Model of an ion on its second red and first blue sidebands: second level of a sector

A doublet (σz = ±1, σ₊ = σ₋† = |↑⟩⟨↓|) couples to an untruncated oscillator a. In units of a's quantum,
H = a†a + 1.5σz + 0.1(a²σ₊ + a†²σ₋) + 1.5(a†σ₊ + aσ₋).
Enclose the second-lowest eigenvalue E among the states that H connects to |1,↓⟩ (one quantum).

Bounds are rounded outwards (lower ones down, upper ones up). Gaps and percentage errors come from the printed numbers.

a²σ₊ annihilates |1,↓⟩, and a†σ₊ and a†²σ₋ alternately generate |1,↓⟩, |2,↑⟩, |4,↓⟩, |5,↑⟩, |7,↓⟩, …. In this chain d(n) = ⟨n|H|n⟩ and β(n) = ⟨n−1|H|n⟩², counting sites from 0.
|3j+1,↓⟩: d(2j) = (3j+1) − 1.5 = 3j − 0.5, β(2j) = 0.01(3j+1)(3j).
|3j+2,↑⟩: d(2j+1) = (3j+2) + 1.5 = 3j + 3.5, β(2j+1) = 2.25(3j+2).
Thus d = −0.5, 3.5, 2.5, 6.5, 5.5, 9.5, 8.5, 12.5, … and β = 0, 4.5, 0.12, 11.25, 0.42, 18, 0.9, 24.75, ….

For any weight q > 0, a link can lower the energy by at most qψ(n)² + (β/q)ψ(n−1)², by a completed square. So H ≥ diag R, with R(n) = d(n) − q(n) − β(n+1)/q(n+1) and q(0) = 0. For the tail, q(2j) = 0.32(3j+1) and q(2j+1) = 0.9(3j+2) give, for n ≥ 1,
R(2j) = 3j − 0.5 − 0.32(3j+1) − 2.5 = 2.04j − 3.32,
R(2j+1) = 3j + 3.5 − 0.9(3j+2) − 0.03125(3j+3) = 0.20625j + 1.60625.
Beyond site 6, R(n) ≥ R(7) = 2.225 ≥ x = 0.546, so there the pivots of H − x, eliminated inwards by p(n) = d(n) − x − β(n+1)/p(n+1), are at least q(n). From q(7) = 9.9, rounding down:
p(6): 7.954 − 24.75/9.9 → 5.454
p(5): 8.954 − 0.9/5.454 → 8.788
p(4): 4.954 − 18/8.788 → 2.905
p(3): 5.954 − 0.42/2.905 → 5.809
p(2): 1.954 − 11.25/5.809 → 0.017
p(1): 2.954 − 0.12/0.017 → −4.105
p(0): −1.046 + 4.5/4.105 → 0.05
With one negative pivot, Sylvester's law of inertia allows at most one level below x, so E ≥ 0.546.

Cutting the chain after site 6 can only raise each level (Ritz). At x = 0.548, rounding up:
p(6): 7.952 → 7.952
p(5): 8.952 − 0.9/7.952 → 8.839
p(4): 4.952 − 18/8.839 → 2.916
p(3): 5.952 − 0.42/2.916 → 5.808
p(2): 1.952 − 11.25/5.808 → 0.016
p(1): 2.952 − 0.12/0.016 → −4.548
p(0): −1.048 + 4.5/4.548 → −0.058
Two are negative, so E < 0.548.

Likewise, with more digits and enough sites to converge, for levels 1 to 3:
level | uncoupled | lower | upper
1 | −0.5 | −1.4231 | −1.4230
2 | 2.5 | 0.5467 | 0.5468
3 | 3.5 | 2.7201 | 2.7202
Levels 1 and 2 stay at least 1.96 apart.

Levels 1 to 3 have the mean spacing D ≈ 2.07. Each row is a separate certificate, whose pivots keep more digits than the worked ones.
last site kept | lower (pivots) | upper (chain cut there) | gap/D | time
1 | −1.28 (tail) | 4.42 | 2.8 | 3 ms
2 | −0.01 | 2.46 | 1.2 | 3 ms
4 | 0.540 | 0.562 | 0.011 | 3 ms
5 | 0.54637 | 0.54717 | 3.9e-4 | 4 ms
7 | 0.5467386 | 0.5467437 | 2.5e-6 | 4 ms
9 | 0.546741332 | 0.546741351 | 9.2e-9 | 3 ms
(tail): set by the least R further out.

The uncertified eigenvector's largest weights are 73% on |4,↓⟩ and 24% on |5,↑⟩, with ⟨a†a⟩ ≈ 4.27 and ⟨σz⟩ ≈ −0.503. Second-order perturbation theory about site 2 gives 2.5 − 0.12/1 − 11.25/4 ≈ −0.433, which is too low by 47% of D.